Lowest level of a hexomino with free and attractive walls

· A · ·
· B C D
E F · ·

In the union of these 6 unit squares, a particle has the energy ∫|∇ψ|² + ∮αψ², so that ∂ψ/∂n + αψ = 0 on the boundary. Here α = −1 along the right of F and the right of D; and α = 0 (free, or Neumann) on every other wall. Bound the lowest eigenvalue λ, in the continuum. Which shared edges matter most to the lower bound?

Bounds are rounded outwards (lower ones down, upper ones up). Gaps and losses come from the printed bounds.

A constant ψ gives λ ≤ (−1×2)/6 = −1/3. Along a straight run of squares, the energy per unit probability is at least the lowest level of an interval with the same length and end coefficients.

direction | runs | length | α at the ends | level ≥
along x | A | 1 | 0, 0 | 0
along x | BCD | 3 | −1, 0 | −1.0097
along x | EF | 2 | −1, 0 | −1.0665
along y | ABF | 3 | 0, 0 | 0
along y | C, D, E | 1 | 0, 0 | 0

No square's two runs are cheaper than E's, so slicing gives λ ≥ −1.0665.

From above, try a piecewise bilinear ψ with these corner values:

 ·  1  1  ·  ·
 ·  1  2  7 19
 1  1  3  7 19
 1  1  3  ·  ·

Summed over A to F, ∫|∇ψ|² = (4 + 16 + 124 + 864 + 0 + 24)/6 = 172 and ∫ψ² = (58 + 118 + 874 + 6516 + 36 + 156)/36 = 431/2. The integral of ψ² is 370 where α = −1. So λ ≤ −396/431 ≤ −0.9187.

Hersch's method gives each shared edge its own number p, and adds p∫ψ² over that edge to the energy on one side and −p∫ψ² on the other, which changes nothing in total. Each square then separates into intervals with these Robin coefficients at their ends (α at walls), and λ is at least the lowest square's level. The table gives each interval's two coefficients and its ground state, with rounded constants and coordinates measured within the square, and adds up the exact levels, each rounded down.

square | x ends: ground state | y ends: ground state | level ≥
A | (0, 0): 1 | (−0.761, 0): cosh(0.999(1−y)) | −0.9990
B | (0, −1.028): cosh(1.22x) | (−0.084, 0.761): cos(0.705y + 0.12) | −1.4958 + 0.4970 = −0.9988
C | (1.028, −1.003): sinh(0.999x + 2.1) | (0, 0): 1 | −0.9983
D | (1.003, −1): sinh(1.00x + 3.2) | (0, 0): 1 | −0.9991
E | (0, −0.761): cosh(0.999x) | (0, 0): 1 | −0.9990
F | (0.761, −1): cosh(1.04x + 0.93) | (0, 0.084): cos(0.286y) | −1.0805 + 0.0816 = −0.9989

Hence λ ≥ −0.9991, set by D. Subdividing tightens this. Each row below uses the optimal p on its grid for the lower bound, and Rayleigh–Ritz with piecewise biquadratic functions for the upper one. Graded parts grow as 1:3:5:… from both ends.

parts per side | numbers p | functions | lower | upper | gap/(−upper) | time
1 | 5 | 39 | −0.9990 | −0.9947 | 0.43% | 8 ms
2 equal | 34 | 125 | −0.9978 | −0.9963 | 0.15% | 20 ms
4 graded | 164 | 441 | −0.99703 | −0.99664 | 0.039% | 30 ms
8 graded | 712 | 1649 | −0.996799 | −0.996699 | 0.010% | 80 ms
16 graded | 2960 | 6369 | −0.996733 | −0.996707 | 0.0026% | 0.3 s

The undivided squares give −0.9990 with optimal p. Here one edge at a time is held at p = 0, a plain Neumann cut, and the others are re-optimized.

edge | size of its best p | λ ≥ | loss
C–D | 1.00 | −1.4393 | 0.4403
B–C | 1.03 | −1.0665 | 0.0675
B–F | 0.08 | −1.0665 | 0.0675
E–F | 0.76 | −1.0127 | 0.0137
A–B | 0.76 | −1.0116 | 0.0126

The largest p, 1.03 at B–C, isn't the most needed: its two squares hold 13% of the best trial state, and those of C–D hold 95%.